Quenched free energy of a disordered hard-core gas on a ladder

No two neighbouring sites of an infinite two-leg ladder may both be occupied. A step adds a rung, with weight u for a particle on the first leg, v for one on the second, or w if it is empty. Steps are independently of type A with u = 6 or B with u = 4, equally likely, and v = 2 and w = 2 throughout. Bound γ = lim ⟨ln Z⟩/N = −βf per step.

Bounds are rounded outwards (lower ones down, upper ones up), and the gaps between them come from the printed numbers.

The state is the last rung, 00, 10 or 01. From the old state (row) to the new (column), the transfer matrices are A = [2 6 2; 2 0 2; 2 6 0] and B = [2 4 2; 2 0 2; 2 4 0].

By Jensen, averaging Z itself bounds γ from above: (1/2)A + (1/2)B = [2 5 2; 2 0 2; 2 5 0] has the characteristic polynomial λ³ − 2λ² − 24λ − 20 and top eigenvalue 6.3076, so γ ≤ 1.8418. Multiplying each type's matrix by some c > 0 only adds ⟨ln c⟩ to γ, but can improve this annealed bound (Morita). Annealing shifts the types' frequencies to 0.533 and 0.467, and c = (7, 8) counters that. It gives [15 37 15; 15 0 15; 15 37 0], with eigenvalue 47.0981, and subtracting (1/2) ln 7 + (1/2) ln 8 leaves γ ≤ 1.8396. Such weights on runs of 2, 3 and 4 steps give 1.8395469, 1.8395444 and 1.8395436. From below, ln Z is convex in the entries' logarithms, so each entry may be replaced by its geometric mean: [2 4.899 2; 2 0 2; 2 4.899 0] has eigenvalue 6.2653, and γ ≥ 1.8350.

End the product of matrices with the column e = (3, 2, 3), which doesn't change γ. A step M after the k steps W multiplies Z by a weighted mean of the ratios of WMe's components to We's, whatever came earlier. So the mean logarithms of the least and greatest ratio bound γ.
k = 0: Ae = (24, 12, 18): 6 to 8; Be = (20, 12, 14): 14/3 to 20/3. So (1/2) ln 6 + (1/2) ln(14/3) ≤ γ ≤ (1/2) ln 8 + (1/2) ln(20/3), or 1.666 ≤ γ ≤ 1.989.
k = 1: AAe = (156, 84, 120): 13/2 to 7; ABe = (140, 68, 112): 17/3 to 56/9; BAe = (132, 84, 96): 33/5 to 7; BBe = (116, 68, 88): 17/3 to 44/7. So (1/4) ln(13/2) + (1/2) ln(17/3) + (1/4) ln(33/5) ≤ γ ≤ (1/2) ln 7 + (1/4) ln(56/9) + (1/4) ln(44/7), or 1.807 ≤ γ ≤ 1.890.
k = 2: AAAe = (1056, 552, 816): 46/7 to 34/5; AABe = (912, 504, 688): 86/15 to 6; ABAe = (960, 456, 768): 114/17 to 48/7; ABBe = (816, 408, 640): 40/7 to 6; BAAe = (888, 552, 648): 46/7 to 27/4; BABe = (776, 504, 552): 23/4 to 6; BBAe = (792, 456, 600): 114/17 to 198/29; BBBe = (680, 408, 504): 63/11 to 6. So 1.819 ≤ γ ≤ 1.855.
k = 3: AAAAe = (7056, 3744, 5424): 113/17 to 156/23; AAABe = (6224, 3200, 4848): 400/69 to 101/17; AABAe = (6192, 3456, 4656): 291/43 to 48/7; AABBe = (5360, 2912, 4080): 52/9 to 255/43; ABAAe = (6384, 3072, 5088): 53/8 to 128/19; ABABe = (5680, 2656, 4576): 332/57 to 143/24; ABBAe = (5520, 2784, 4320): 27/4 to 116/17; ABBBe = (4816, 2368, 3808): 296/51 to 119/20; BAAAe = (5952, 3744, 4320): 20/3 to 156/23; BAABe = (5216, 3200, 3840): 400/69 to 160/27; BABAe = (5280, 3456, 3744): 156/23 to 48/7; BABBe = (4544, 2912, 3264): 52/9 to 136/23; BBAAe = (5280, 3072, 3984): 166/25 to 128/19; BBABe = (4672, 2656, 3568): 332/57 to 446/75; BBBAe = (4608, 2784, 3408): 142/21 to 116/17; BBBBe = (4000, 2368, 2992): 296/51 to 374/63. So 1.830 ≤ γ ≤ 1.850.

Gaps are relative to the plain annealed bound's excess over the last row's midpoint, 0.0023.
k | sequences | γ ≥ | γ ≤ | gap | time
3 | 16 | 1.830 | 1.850 | 870% | <0.01 s
4 | 32 | 1.8346 | 1.8445 | 430% | <0.01 s
5 | 64 | 1.8369 | 1.8422 | 230% | <0.01 s
6 | 128 | 1.8381 | 1.8410 | 126% | <0.01 s
7 | 256 | 1.8388 | 1.8403 | 65% | <0.01 s
8 | 512 | 1.83916 | 1.83994 | 34% | <0.01 s
10 | 2,048 | 1.83943 | 1.83966 | 10% | 0.01 s
12 | 8,192 | 1.839514 | 1.839574 | 2.6% | 0.06 s
14 | 32,768 | 1.839535 | 1.839552 | 0.74% | 0.2 s
16 | 131,072 | 1.8395410 | 1.8395457 | 0.20% | 0.9 s
18 | 524,288 | 1.8395427 | 1.8395440 | 0.057% | 4 s

The periodic chain AB = [20 16 16; 8 16 4; 16 8 16] grows at 1.8486 per step, above γ. Long pure stretches, with eigenvalues 6.7077 and 5.8709, give 1.8366, below γ.